Kambe's coupling scheme for a Heisenberg magnet on a graph of five sites and five bonds

Site i has spin sᵢ and spin vector Sᵢ (ħ = 1). Find the lowest eigenvalue E₀, and the fields h at which the magnetization jumps when −hΣᵢ Sᵢᶻ is added, for
  (a) H = 2S₁·S₅ + 2S₂·S₅ + 5S₃·S₄ + 2S₃·S₅ + 2S₄·S₅, with spin 1 on sites 1 and 2; 1/2 on sites 3, 4 and 5
  (b) H = S₁·S₅ + S₂·S₅ + 4S₃·S₄ + S₃·S₅ + S₄·S₅, with all spins 1/2
  (c) H = 2S₁·S₅ + 2S₂·S₅ + S₃·S₄ + 2S₃·S₅ + 2S₄·S₅, with all spins 3/2
  (d) H = S₁·S₅ + S₂·S₅ + S₃·S₄ + S₃·S₅ + S₄·S₅, with all spins 3/2

(a) Let A = S₁ + S₂, B = S₃ + S₄, C = A + B, S = C + S₅. Then
  H = 5S₃·S₄ + 2C·S₅ = (5/2)B² − C² + S² − 9/2.
These squares commute, a group of spin p has the square p(p + 1), and only the triangle rule ties their spins. For each spin of each group, keep the least sum of the terms within it, with the spins of its two parts that reach it:
  For A, spin 0 gives 0; 1 gives 0; 2 gives 0
  For B, spin 0 gives 0; 1 gives 5
  For C, spin 0 from (0, 0) gives 0; 1 from (1, 0) gives −2; 2 from (2, 0) gives −6; 3 from (2, 1) gives 5 − 12 = −7
  For S, spin 1/2 from (1, 1/2) gives −2 + 3/4 = −5/4; 3/2 from (2, 1/2) gives −6 + 15/4 = −9/4; 5/2 from (3, 1/2) gives −7 + 35/4 = 7/4; 7/2 from (3, 1/2) gives −7 + 63/4 = 35/4

So E₀ = −9/4 − 9/2 = −27/4, at total spin 3/2. Minimizing each square separately would give −63/4, 133% too low. The slopes of the lower convex hull of the last line are the fields: the magnetization jumps to 5/2 at h = 4 and to 7/2 at h = 7.

(b) With the same groups,
  H = 4S₃·S₄ + C·S₅ = 2B² − (1/2)C² + (1/2)S² − 27/8.
The least partial sums are
  For A, spin 0 gives 0; 1 gives 0
  For B, spin 0 gives 0; 1 gives 4
  For C, spin 0 from (0, 0) gives 0; 1 from (1, 0) gives −1; 2 from (1, 1) gives 4 − 3 = 1
  For S, spin 1/2 from (1, 1/2) gives −1 + 3/8 = −5/8; 3/2 from (1, 1/2) gives −1 + 15/8 = 7/8; 5/2 from (2, 1/2) gives 1 + 35/8 = 43/8

So E₀ = −5/8 − 27/8 = −4, at total spin 1/2. Minimizing each square separately would give −6, 50% too low. The magnetization jumps to 3/2 at h = 3/2 and to 5/2 at h = 9/2.

(c) With the same groups,
  H = S₃·S₄ + 2C·S₅ = (1/2)B² − C² + S² − 15/2.
The least partial sums are
  For A, spin 0 gives 0; 1 gives 0; 2 gives 0; 3 gives 0
  For B, spin 0 gives 0; 1 gives 1; 2 gives 3; 3 gives 6
  For C, spin 0 from (0, 0) gives 0; 1 from (1, 0) gives −2; 2 from (2, 0) gives −6; 3 from (3, 0) gives −12; 4 from (3, 1) gives 1 − 20 = −19; 5 from (3, 2) gives 3 − 30 = −27; 6 from (3, 3) gives 6 − 42 = −36
  For S, spin 1/2 from (2, 3/2) gives −6 + 3/4 = −21/4; 3/2 from (3, 3/2) gives −12 + 15/4 = −33/4; 5/2 from (4, 3/2) gives −19 + 35/4 = −41/4; 7/2 from (5, 3/2) gives −27 + 63/4 = −45/4; 9/2 from (6, 3/2) gives −36 + 99/4 = −45/4; 11/2 from (6, 3/2) gives −36 + 143/4 = −1/4; 13/2 from (6, 3/2) gives −36 + 195/4 = 51/4; 15/2 from (6, 3/2) gives −36 + 255/4 = 111/4

So E₀ = −45/4 − 15/2 = −75/4, at total spin 7/2 or 9/2. Minimizing each square separately would give −195/4, 160% too low. The magnetization jumps to 11/2 at h = 11, to 13/2 at h = 13 and to 15/2 at h = 15.

(d) With the same groups,
  H = S₃·S₄ + C·S₅ = (1/2)B² − (1/2)C² + (1/2)S² − 45/8.
The least partial sums are
  For A, spin 0 gives 0; 1 gives 0; 2 gives 0; 3 gives 0
  For B, spin 0 gives 0; 1 gives 1; 2 gives 3; 3 gives 6
  For C, spin 0 from (0, 0) gives 0; 1 from (1, 0) gives −1; 2 from (2, 0) gives −3; 3 from (3, 0) gives −6; 4 from (3, 1) gives 1 − 10 = −9; 5 from (3, 2) gives 3 − 15 = −12; 6 from (3, 3) gives 6 − 21 = −15
  For S, spin 1/2 from (2, 3/2) gives −3 + 3/8 = −21/8; 3/2 from (3, 3/2) gives −6 + 15/8 = −33/8; 5/2 from (4, 3/2) gives −9 + 35/8 = −37/8; 7/2 from (5, 3/2) gives −12 + 63/8 = −33/8; 9/2 from (6, 3/2) gives −15 + 99/8 = −21/8; 11/2 from (6, 3/2) gives −15 + 143/8 = 23/8; 13/2 from (6, 3/2) gives −15 + 195/8 = 75/8; 15/2 from (6, 3/2) gives −15 + 255/8 = 135/8

So E₀ = −37/8 − 45/8 = −41/4, at total spin 5/2. Minimizing each square separately would give −105/4, 156% too low. The magnetization jumps to 7/2 at h = 1/2, to 9/2 at h = 3/2, to 11/2 at h = 11/2, to 13/2 at h = 13/2 and to 15/2 at h = 15/2.